Random isotopes in a harmonic square lattice: the zero-point energy

Atoms of mass 1 on an infinite square lattice move in two dimensions. A spring along the unit vector d costs ½K(d·(x_i − x_j))², with K = 2 to first neighbours (2 springs per atom) and K = 1 to second neighbours (2 springs per atom). Independently, with probability 1/2, each atom has its mass multiplied by 1/4.
Bound the quantum ground-state energy per atom, e, with ħ = 1.

Bounds and ranges, including those in percent, are rounded outwards (lower ends down, upper ends up). Gaps and other percentages come from the printed bounds.

Let ξ = 1 or 4 be the factor on an atom's inverse mass, so that ξ_k = ⟨ξᵏ⟩ = 5/2, 17/2, 65/2, 257/2, 1025/2. With D the force-constant matrix in mass-weighted coordinates, e = ½ tr √D per atom. This is 2.33720 to 2.33745 if every ξ = 1, and 4.67440 to 4.67489 if every ξ = 4. It is jointly concave in the ξ's and, as a trace norm, jointly convex in their square roots. By Jensen's inequality, the uniform crystal with ξ = 5/2 gives e ≤ 3.6959, and that with ξ = 9/4 = ⟨√ξ⟩² gives e ≥ 3.5058. The latter is also the energy of two pure domains, up to rounding.

At most μ₀ = 2 modes per atom can have ω > 0. The moments μ_k = tr Dᵏ per atom are sums over closed walks on the atoms. Staying has the matrix weight Σ K ddᵀ/m, and stepping along a spring −K ddᵀ/m. Using one atom j times brings a factor ξ_j:
μ₁ = 12ξ₁ = 30
μ₂ = 72ξ₂ + 20ξ₁² = 737
μ₃ = 432ξ₃ + 360ξ₁ξ₂ = 21690
μ₄ = 2592ξ₄ + 2880ξ₁ξ₃ + 1508ξ₂² + 264ξ₁²ξ₂ + 48ξ₁⁴ = 691925
μ₅ = 15552ξ₅ + 21600ξ₁ξ₄ + 23640ξ₂ξ₃ + 3960ξ₁²ξ₃ + 3960ξ₁ξ₂² + 1440ξ₁³ξ₂ − 40ξ₁⁵ = 92587775/4

Now 2e sums ω over the modes, and μ_k sums ω²ᵏ. By Hölder's inequality, e ≤ ½√(μ₀μ₁) ≤ 3.8730 and e ≥ ½√(μ₁³/μ₂) ≥ 3.0263. Polynomials that are nonnegative for ω ≥ 0 and have no odd power beyond ω, summed over the modes, do better:
(ω − 3)²(ω − 6)²(ω² + 18ω + 99) = ω⁶ − 108ω⁴ + 6075ω² − 26244ω + 32076 ≥ 0, so 52488e ≤ 32076μ₀ + 6075μ₁ − 108μ₂ + μ₃, or e ≤ 3.5913.
ω(ω − 3)²(ω − 6)²(11ω³ + 198ω² + 1251ω + 2916) = 11ω⁸ − 1026ω⁶ + 33291ω⁴ − 539460ω² + 944784ω ≥ 0, so 1889568e ≥ 539460μ₁ − 33291μ₂ + 1026μ₃ − 11μ₄, or e ≥ 3.3293.

Such polynomials with n double roots need the moments up to μ_2n, and the best roots are Gauss nodes. The moments are exact, from an expansion in the fluctuations of ξ with the listed number of terms.
n | μ_2n/μ_(2n−1) | terms | e ≥ | e ≤ | gap/upper bound | seconds from n − 1 to n
2 | 31.9 | 966 | 3.354 | 3.574 | 6.2% | 0.004
3 | 34.6 | 7798 | 3.456 | 3.539 | 2.3% | 0.01
4 | 36.2 | 58444 | 3.485 | 3.528 | 1.2% | 0.1
5 | 37.3 | 411424 | 3.4988 | 3.5230 | 0.69% | 0.8
6 | 38.1 | 2842236 | 3.5057 | 3.5207 | 0.43% | 8
The moments haven't caught up with the lower bound from uniform crystals, and 3.5058 ≤ e ≤ 3.5207.

The random mixture lies at most 0.43% above two pure domains. At other probabilities, with n = 5 or the domains for the lower bound:
probability | μ₁ | μ₂ | e ≥ | e ≤ | excess over domains
0.1 | 15.6 | 213.8 | 2.5709 (domains) | 2.5805 | at most 0.38%
0.25 | 21 | 403.25 | 2.9215 (domains) | 2.9360 | at most 0.50%
0.75 | 39 | 1093.25 | 4.0901 (domains) | 4.1040 | at most 0.34%
0.9 | 44.4 | 1317.8 | 4.4406 (domains) | 4.4492 | at most 0.20%